²⁹Si in the p1/2–s1/2–d5/2 shell model with a quadrupole force, spin 1/2

²⁹Si is modelled as eight protons and nine neutrons outside an inert ¹²C core, in the finite basis of the orbits 0p1/2, 1s1/2 and 0d5/2 at ε = 0, 3.1 and 3.9 MeV. They interact only through the force −0.2 MeV·(r₁r₂/b²)² P₂(cos θ₁₂) between distinct nucleons, for oscillator orbitals of length b. Bound E, the lowest of the 15 levels with spin I = 1/2 and either parity.

Bounds are rounded outwards (lower ones down, upper ones up). Gaps come from the printed numbers.

Diagonal elements of the interaction V, in MeV:
p1/2–p1/2, J = 0, 1: 0, 0
p1/2–s1/2, J = 0, 1: 0, 0 (T = 0) and 0, 0 (T = 1)
p1/2–d5/2, J = 2, 3: 0, 0 (T = 0) and 0, 0 (T = 1)
s1/2–s1/2, J = 0, 1: 0, 0
s1/2–d5/2, J = 2, 3: 0.08, −0.40 (T = 0) and −0.08, 0.40 (T = 1)
d5/2–d5/2, J = 0…5: −0.56, −0.37, −0.06, 0.23, 0.28, −0.20
Between J = 0 pairs in p1/2, s1/2, d5/2, V ≈ [0, 0, 0; 0, 0, −0.69; 0, −0.69, −0.56].

Average over all determinants of protons (p1/2)² (s1/2)² (d5/2)⁴, neutrons (p1/2)² (s1/2)² (d5/2)⁵. Pair counts times means of the unrounded V, isospin 0 then 1, are 9·(−0.200) + 27·0.200 for s1/2–d5/2 and (35/3)·(−0.080) + (73/3)·0.112 for d5/2–d5/2, with a mean of 0 for the other 64 pairs. With Σε = 47.5, this centroid, taken without regard to spin, is 52.89.

H is the sum over 136 pairs of V + (ε₁ + ε₂)/16, whose lowest eigenvalues, with their (J, T), are at least −0.573 (0⁺, 1), −0.302 (3⁺, 0), −0.239 (1⁺, 0) and −0.009 (2⁺, 1). So E ≥ 136·(−0.573) ≥ −77.93. By Sasaki's bound one pair state holds at most (17 − 1)/2 = 8 pairs, so filling the multiplets gives E ≥ 24·(−0.573) + 56·(−0.302) + 24·(−0.239) + 32·(−0.009) ≥ −36.69.

Minimizing ⟨H⟩ over two-body density matrices that obey necessary conditions gives a lower bound. Coupled to good angular momentum, the matrix has 30 entries, with ⟨I²⟩ = 3/4 and ⟨T²⟩ ≥ 3/4. D, Q and G require ⟨O†O⟩ ≥ 0 for O = aa, a†a† and a†a, and T1 and T2 require ⟨O†O + OO†⟩ ≥ 0 for a†a†a† and a†a†a, in blocks labelled by the rank, parity and isospin of O. Where a row's optimum clearly violates a block not yet imposed, one is named.
conditions | blocks, largest size | E ≥ | gap | violated eigenvalue | time
D | 16, 3 | −23.84 | 4579% | G(1⁺, 0): −30 | 20 ms
DQ | 32, 3 | 50.64 | 37% | G(1⁺, 0): −0.12 | 30 ms
DG | 36, 3 | 48.19 | 187% | Q(3⁺, 0): −0.23 | 40 ms
DQG | 52, 3 | 50.82 | 26% | T2(3/2⁺, 1/2): −0.014 | 50 ms
+T1 | 75, 8 | 50.82 | 26% | T2(3/2⁺, 1/2): −0.014 | 80 ms
+T2 | 102, 24 | 50.86 | 24% | – | 0.2 s
From above, diagonalization in the better parity sector (43 states, 40 ms) gives 51.25. So 50.86 ≤ E ≤ 51.25 MeV, with the lower bound from the +T2 row, whose own certificate isn't printed. Gaps to that upper bound are shares of 1.64 MeV, the trial state's gain below the centroid.

In the trial state, the DQG certificate's squares make up its gap of 0.43 MeV (G 91%, Q 9%). Of its 20 G blocks, this matters most. Listed, from unrounded values, are the lowest eigenvalue at the DQ optimum, the MeV lost if the block is dropped, and its squares' value in the trial state.
block | eigenvalue | loss | value
(1⁺, 0) | −0.12 | 0.11 | 0.19

The orbits' occupations (uncertified), and the number of pairs in the fullest J = 0 isotriplet:
optimum | p1/2 | s1/2 | d5/2 | pairs
DQ | 4.00 | 3.50 | 9.50 | 4.12
DQG | 4.00 | 3.46 | 9.54 | 3.46
+T1 | 4.00 | 3.46 | 9.54 | 3.46
+T2 | 4.00 | 3.45 | 9.55 | 3.36
diagonalization | 4.00 | 3.15 | 9.85 | 3.00

With ⟨H⟩ ≤ 51.25 added, the last rung proves that the lowest state has, on average, 3.92 to 4.00 nucleons in p1/2, 2.69 to 3.94 in s1/2 and 9.06 to 10.31 in d5/2. So s1/2 holds at least 0.06 fewer than the 4 of simple filling.